An exciton in one subband of a thick well in a magnetic field

The attraction v is the mean of 1/√(r² + z²) over a Gaussian separation z with standard deviation w = 0.1. In excitonic units the relative motion in the continuum plane has H = −½∇² + V, with V = −v + 0.125r² for equal masses and zero pseudomomentum in a field B = 1. Enclose E, the second level with angular momentum m = 1.

Bounds are rounded outwards (lower ones down, upper ones up), and coefficients so as to lower each tangent and raise the parabola. Gaps and percentages come from the printed numbers.

On radial functions, with measure r dr, H = −½(d²/dr² + (1/r)d/dr) + 0.5/r² + V. Near 0, v ≈ 7.979 ln(0.2119/r), and far out v ≈ 1/r − 0.005/r³. Since V ≥ −1/r, the Coulomb level with one node, n = 5/2, gives E ≥ −1²/(2·2.5²) = −2/25. V is convex in 1/r, so it lies above its tangent at r = 2, 1.498 − 2.997/r. Hence E ≥ 1.498 − 2.997²/(2·2.5²) ≥ 0.779. V is concave in r², so it lies below the parabola −0.554 + 0.1504r² that touches at r = 2.7. Its frequency is ω = √0.3008, so E ≤ −0.554 + 4ω ≤ 1.64.

Some values, each from the unrounded v:
r | r·v | V | tangent | parabola
0.07 | 0.703 | −10.0 | −41.3 | −0.553
0.2 | 0.913 | −4.56 | −13.5 | −0.548
0.6 | 0.987 | −1.60 | −3.50 | −0.500
1 | 0.995 | −0.870 | −1.50 | −0.404
2 | 0.999 | 6.22e-4 | −5.00e-4 | 0.0476
4 | 1.00 | 1.75 | 0.749 | 1.85
6 | 1.00 | 4.33 | 0.999 | 4.86
10 | 1.00 | 12.4 | 1.20 | 14.5

Temple's E ≥ ⟨H⟩ − variance/(ρ − ⟨H⟩) needs a floor ρ under all but two levels of m = 1. The tangent at r = 2.5, with n = 7/2, gives 2.343 − 4.904²/(2·3.5²) ≥ 1.361, which is below E. Counting nodes in a staircase below V gives ρ = 2.44.

Lehmann's and Ritz's bounds from r (1 + αr)exp(−αr), with a geometric sequence of α chosen afresh in each row. The moments (uncertified) are Ritz's, and the variance is that of the mixture with the highest Temple bound. Gaps are relative to the last ⟨v⟩.
functions | first α | ratio | ⟨r⟩ | ⟨v⟩ | variance | lower | upper | gap/⟨v⟩ | seconds, given the α
2 | 1.4 | 1.3 | 2.58 | 0.643 | 0.31 | 1.20 | 1.56 | 0.59 | 0.02
3 | 1.7 | 1.2 | 2.50 | 0.609 | 0.14 | 1.32 | 1.47 | 0.25 | 0.02
4 | 2 | 1.2 | 2.39 | 0.621 | 0.058 | 1.392 | 1.438 | 0.076 | 0.02
6 | 0.9 | 1.3 | 2.42 | 0.607 | 0.023 | 1.411 | 1.429 | 0.030 | 0.03
9 | 1 | 1.2 | 2.41 | 0.607 | 0.0060 | 1.4228 | 1.4245 | 0.0028 | 0.04
13 | 0.9 | 1.2 | 2.41 | 0.607 | 2.7e-4 | 1.42397 | 1.42414 | 2.8e-4 | 0.05
18 | 1 | 1.2 | 2.41 | 0.607 | 1.4e-5 | 1.424101 | 1.424114 | 2.1e-5 | 0.08

So 1.424101 ≤ E ≤ 1.424114. Half of the variance comes from r < 3.2 with two functions, and from r < 5.8 with 18. Relative to ⟨v⟩, the earlier lower bounds fall short of the best upper one by 248% (Coulomb) and 106% (tangent).

Varying w:
w | tangent | parabola | lower | upper
0.035 | 0.779 | 1.639 | 1.41879 | 1.41905
0.07 | 0.779 | 1.639 | 1.42121 | 1.42138
0.1 | 0.779 | 1.64 | 1.42410 | 1.42412
0.14 | 0.78 | 1.64 | 1.42836 | 1.42852
0.28 | 0.782 | 1.642 | 1.44666 | 1.44682